Ground-state bootstrap of coupled anharmonic modes

On the whole of ℝ², with ħ = 1, H = ½(p_x² + p_y²) + V and
  V = 2x² + x⁴ − 2y² + 0.5y⁴ − 2x²y − 0.25xy².
Bound the ground energy E₀ on both sides.

Bounds, including derived ones, are rounded outwards (lower ones down, upper ones up). Widths, growth factors and percentages come from the printed numbers, and keep two significant digits.

The partial derivatives of V are
  V_x = 4x³ − 4xy − 0.25y² + 4x
  V_y = 2y³ − 2x² − 0.5xy − 4y
Stationarity, ⟨[H, O]⟩ = 0, gives
  O = xp_x: ⟨p_x²⟩ = 4⟨x⁴⟩ − 4⟨x²y⟩ − 0.25⟨xy²⟩ + 4⟨x²⟩
  O = yp_y: ⟨p_y²⟩ = 2⟨y⁴⟩ − 2⟨x²y⟩ − 0.5⟨xy²⟩ − 4⟨y²⟩
  O = p_x: 4⟨x³⟩ − 4⟨xy⟩ − 0.25⟨y²⟩ + 4⟨x⟩ = 0
  O = p_y: 2⟨y³⟩ − 2⟨x²⟩ − 0.5⟨xy⟩ − 4⟨y⟩ = 0
So E₀ = ⟨ε⟩, with ε = 3x⁴ + 1.5y⁴ − 5x²y − 0.625xy² + 4x² − 4y².

Every state has ⟨O†O⟩ ≥ 0, and the ground state also has ⟨O†[H, O]⟩ ≥ 0, as O cannot lower its energy. For O = ∂_x + W, with a polynomial W, these are ⟨P⟩ ≥ 0 and ⟨N⟩ ≥ 0, where
  P = xV_x + W² − W_x, N = ½V_xx − 2WV_x + 0.5|∇W|², and likewise in the other variables.

From below:
  O = ∂_x − 0.1 + 2.1x − 0.1y + 0.3x² − 0.7xy − 0.1y²: P₁ = 4.09x⁴ − 0.42x³y + 0.43x²y² + 0.14xy³ + 0.01y⁴ + 1.26x³ − 7x²y − 0.53xy² + 0.02y³ + 8.35x² − 0.28xy + 0.03y² − 1.02x + 0.72y − 2.09
  O = ∂_y − 0.8 + 0.3x + 0.3y − 1.2x² − 0.1xy + 0.6y²: P₂ = 1.44x⁴ + 0.24x³y − 1.43x²y² − 0.12xy³ + 2.36y⁴ − 0.72x³ − 2.78x²y − 0.2xy² + 0.36y³ + 2.01x² + 0.34xy − 4.87y² − 0.38x − 1.68y + 0.34
  ε − 0.5P₁ − 0.5P₂ = 0.235x⁴ + 0.09x³y + 0.5x²y² − 0.01xy³ + 0.315y⁴ − 0.27x³ − 0.11x²y − 0.26xy² − 0.19y³ − 1.18x² − 0.03xy − 1.58y² + 0.7x + 0.48y + 0.875
This equals −1.36 + vᵀGv, where the positive pivots of G's Gaussian elimination show that it is a sum of squares:
  v = (y², xy, x², y, x, 1), G = [0.315, −0.005, 0.22, −0.095, −0.13, −0.81; −0.005, 0.06, 0.045, 0, 0, −0.04; 0.22, 0.045, 0.235, −0.055, −0.135, −0.65; −0.095, 0, −0.055, 0.04, 0.025, 0.24; −0.13, 0, −0.135, 0.025, 0.12, 0.35; −0.81, −0.04, −0.65, 0.24, 0.35, 2.235], pivots ≈ 0.32, 0.060, 0.042, 0.0076, 0.023, 0.028
Hence E₀ ≥ −1.36.

From above:
  O = ∂_x + 3.1x: N₃ = −24.8x⁴ + 24.8x²y + 1.55xy² − 18.8x² − 2y + 6.805
  O = ∂_y + 1.3y: N₄ = −5.2y⁴ + 5.2x²y + 1.3xy² + 13.4y² − 0.25x − 1.155
  −ε − 0.17N₃ − 0.29N₄ − 0.01V_x + 0.01V_y = 1.216x⁴ + 0.008y⁴ − 0.04x³ − 0.724x²y − 0.0155xy² + 0.02y³ − 0.824x² + 0.035xy + 0.1165y² + 0.0325x + 0.3y − 0.8219
This equals −1.1 + vᵀGv:
  v = (y², x², y, x, 1), G = [0.008, 0, 0.01, −0.00775, −0.01; 0, 1.216, −0.362, −0.02, −0.5; 0.01, −0.362, 0.1365, 0.0175, 0.15; −0.00775, −0.02, 0.0175, 0.176, 0.01625; −0.01, −0.5, 0.15, 0.01625, 0.2781], pivots ≈ 0.0080, 1.2, 0.016, 0.14, 0.046
Hence E₀ ≤ 1.1.

Give weight 1 to x and y and weight 2 to each momentum. Both conditions, for all O up to a total weight, and stationarity, for products of two such O, form a semidefinite program in the moments. Its least and greatest ⟨H⟩ bound E₀, and its duals are checked exactly. The width between the bounds is relative to the zero-point energy, E₀ − min V ≈ 2.43.

constraints | free moments | lower | upper | width | seconds
⟨V⟩ with position moments only | 14 | −2.7494 | none | — | 0.02
weight 2, without ⟨O†[H, O]⟩ ≥ 0 | 11 | −1.15 | none | — | 0.03
weight 2 (8 operators) | 17 | −1.15 | 0.96 | 0.87 | 0.04
weight 3 (16 operators) | 35 | −0.386 | 0.78 | 0.48 | 0.1
weight 4 (30 operators) | 52 | −0.3213 | 0.62 | 0.39 | 0.5
weight 5 (50 operators) | 85 | −0.320094 | −0.3178 | 9.4×10⁻⁴ | 3
weight 6 (80 operators) | 115 | −0.32006288 | −0.3200564 | 2.7×10⁻⁶ | 15
weight 7 (120 operators) | 167 | −0.32006241 | −0.32006237 | 1.6×10⁻⁸ | 74

Trial states give E₀ ≤ −0.265 (Hartree product) and E₀ ≤ −0.32006239 (44 oscillator states a variable). The bootstrap's upper bound passes the first at weight 5.

With constraints left out at weight 5, each bound's distance from the opposite end of the best interval, [−0.32006241, −0.32006239], grows by the factor in brackets:

restriction | lower | upper
momenta appear in no product | −0.348 (×880) | 0.87 (×530)
⟨O†O⟩ only without momenta | −0.3223 (×71) | −0.13 (×84)
⟨O†[H, O]⟩ ≥ 0 only to weight 4, stationarity kept | −0.3213 (×39) | 0.62 (×420)
no O of weight 5 acts on x | −0.32018 (×3.7) | −0.282 (×17)
no O of weight 5 acts on y | −0.3212 (×36) | 0.60 (×410)

The same constraints bound other means. The further columns are uncertified.

mean of | certified at weight 5 | a loose optimum at weight 2, without ⟨O†[H, O]⟩ ≥ 0 | Hartree product state
x | [0.26631, 0.26716] | 0.24 | 0.22
y | [1.3128, 1.3184] | 0.14 | 1.32
x² | [0.40992, 0.41066] | 0.42 | 0.37
y² | [1.9699, 1.9747] | 2.26 | 1.95
xy | [0.3996, 0.4011] | 0.36 | 0.29
x⁴ | [0.4230, 0.4242] | 0.32 | 0.35
p_x² | [0.8318, 0.8335] | 1.05 | 0.82

The covariance of x and y is in [0.0473, 0.0515], so they are correlated. A Gaussian with variances 0.3 and 0.18, centred at (0.2, 1.3), gives E₀ ≤ −0.193, above the best upper bound by 5.2% of the zero-point energy. The harmonic approximation min V + ½Σω, with min V ≈ −2.749 and ω ≈ 2.17, 3.84, gives 0.256, which is provably too high.